Anisotropic Rabi model: lowest level of a sector

A doublet (σz = ±1, σ₊ = σ₋† = |↑⟩⟨↓|) couples to an untruncated oscillator a. In units of a's quantum,
H = a†a + 0.1σz + 0.4(aσ₊ + a†σ₋) + (a†σ₊ + aσ₋).
Enclose the lowest energy E among the states that H connects to |0,↓⟩ (no quanta).

Bounds are rounded outwards (lower ones down, upper ones up). Gaps, misses and percentage errors come from the printed numbers.

aσ₊ annihilates |0,↓⟩, and a†σ₊ and a†σ₋ alternately generate |0,↓⟩, |1,↑⟩, |2,↓⟩, |3,↑⟩, |4,↓⟩, …. In this chain d(n) = ⟨n|H|n⟩ and β(n) = ⟨n−1|H|n⟩², counting sites from 0.
|2j,↓⟩: d(2j) = 2j − 0.1, β(2j) = 0.16(2j).
|2j+1,↑⟩: d(2j+1) = (2j+1) + 0.1 = 2j + 1.1, β(2j+1) = 2j+1.
Thus d = −0.1, 1.1, 1.9, 3.1, 3.9, 5.1, 5.9, 7.1, … and β = 0, 1, 0.32, 3, 0.64, 5, 0.96, 7, ….

For any weight q > 0, a link can lower the energy by at most qψ(n)² + (β/q)ψ(n−1)², by a completed square. So H ≥ diag R, with R(n) = d(n) − q(n) − β(n+1)/q(n+1) and q(0) = 0. The weights q(2j) = 2j and q(2j+1) = 2j+1 give
R(2j) = 2j − 0.1 − 2j − 1 = −1.1,
R(2j+1) = 2j + 1.1 − (2j+1) − 0.16 = −0.06.
So R = −1.1, −0.06, −1.1, −0.06, −1.1, … and E ≥ R(0) = −1.1.

Now keep sites 0 to 5 exact. For the tail, q(2j) = 0.8(2j) and q(2j+1) = 0.8(2j+1) give
R(2j) = 2j − 0.1 − 0.8(2j) − 1.25 = 0.4j − 1.35,
R(2j+1) = 2j + 1.1 − 0.8(2j+1) − 0.2 = 0.4j + 0.1.
Beyond site 5, R(n) ≥ R(6) = −0.15 ≥ x = −0.713, so there the pivots of H − x, eliminated inwards by p(n) = d(n) − x − β(n+1)/p(n+1), are at least q(n). From q(6) = 4.8, rounding down:
p(5): 5.813 − 0.96/4.8 → 5.613
p(4): 4.613 − 5/5.613 → 3.722
p(3): 3.813 − 0.64/3.722 → 3.641
p(2): 2.613 − 3/3.641 → 1.789
p(1): 1.813 − 0.32/1.789 → 1.634
p(0): 0.613 − 1/1.634 → 0.001
All are positive, so E ≥ −0.713. The state ψ = (50, −31, 10, −5, 1) has Σψ² = 3587 and Σdψ² = −250 + 1057.1 + 190 + 77.5 + 3.9 = 1078.5, and the links subtract 2(1550√1 + 310√0.32 + 50√3 + 5√0.64) ≥ 3631.9, so ⟨H⟩ ≤ (1078.5 − 3631.9)/3587 ≤ −0.711.

The coupling lowers the level by S = d(0) − E ≈ 0.612. Each row is a separate certificate, whose pivots keep more digits than the worked ones.
last site kept | lower (pivots) | upper (chain cut there) | gap/S | time
1 | −0.95 (tail) | −0.66 | 0.47 | 3 ms
2 | −0.728 | −0.697 | 0.051 | 4 ms
3 | −0.7125 | −0.7112 | 0.0021 | 3 ms
4 | −0.71237 | −0.71206 | 5.1e-4 | 3 ms
6 | −0.7122563 | −0.7122547 | 2.6e-6 | 4 ms
7 | −0.712255788 | −0.712255757 | 5.1e-8 | 3 ms
(tail): set by the least R further out.

The bound −1.1 misses by 63% of S, of which 72% is ⟨R⟩ − R(0) and 28% the dropped squares. Uncertified, ⟨a†a⟩ ≈ 0.336 and ⟨σz⟩ ≈ −0.460.

Second-order perturbation theory about site 0 gives −0.1 − 1/1.2 ≈ −0.933, which is too low by 36% of S. Fourth order adds (1/1.2²)(1/1.2 − 0.32/2) ≈ 0.468, and the sum, −0.465, is too high by 40% of S. Without the odd links (rotating-wave approximation) the lowest level is the unpaired |0,↓⟩, at −0.1, which is too high by 100% of S.

With the couplings scaled by λ, new round weights, and the miss and S taken from each row's upper bound:
λ | bound from the least R | E | its miss/S
0.25 | −0.1625 | [−0.1504, −0.1503] | 24%
0.5 | −0.3500 | [−0.2859, −0.2858] | 35%
1.5 | −2.35 | [−1.29, −1.28] | 91%
2 | −4.10 | [−2.07, −2.06] | 104%
3 | −9.10 | [−4.47, −4.46] | 106%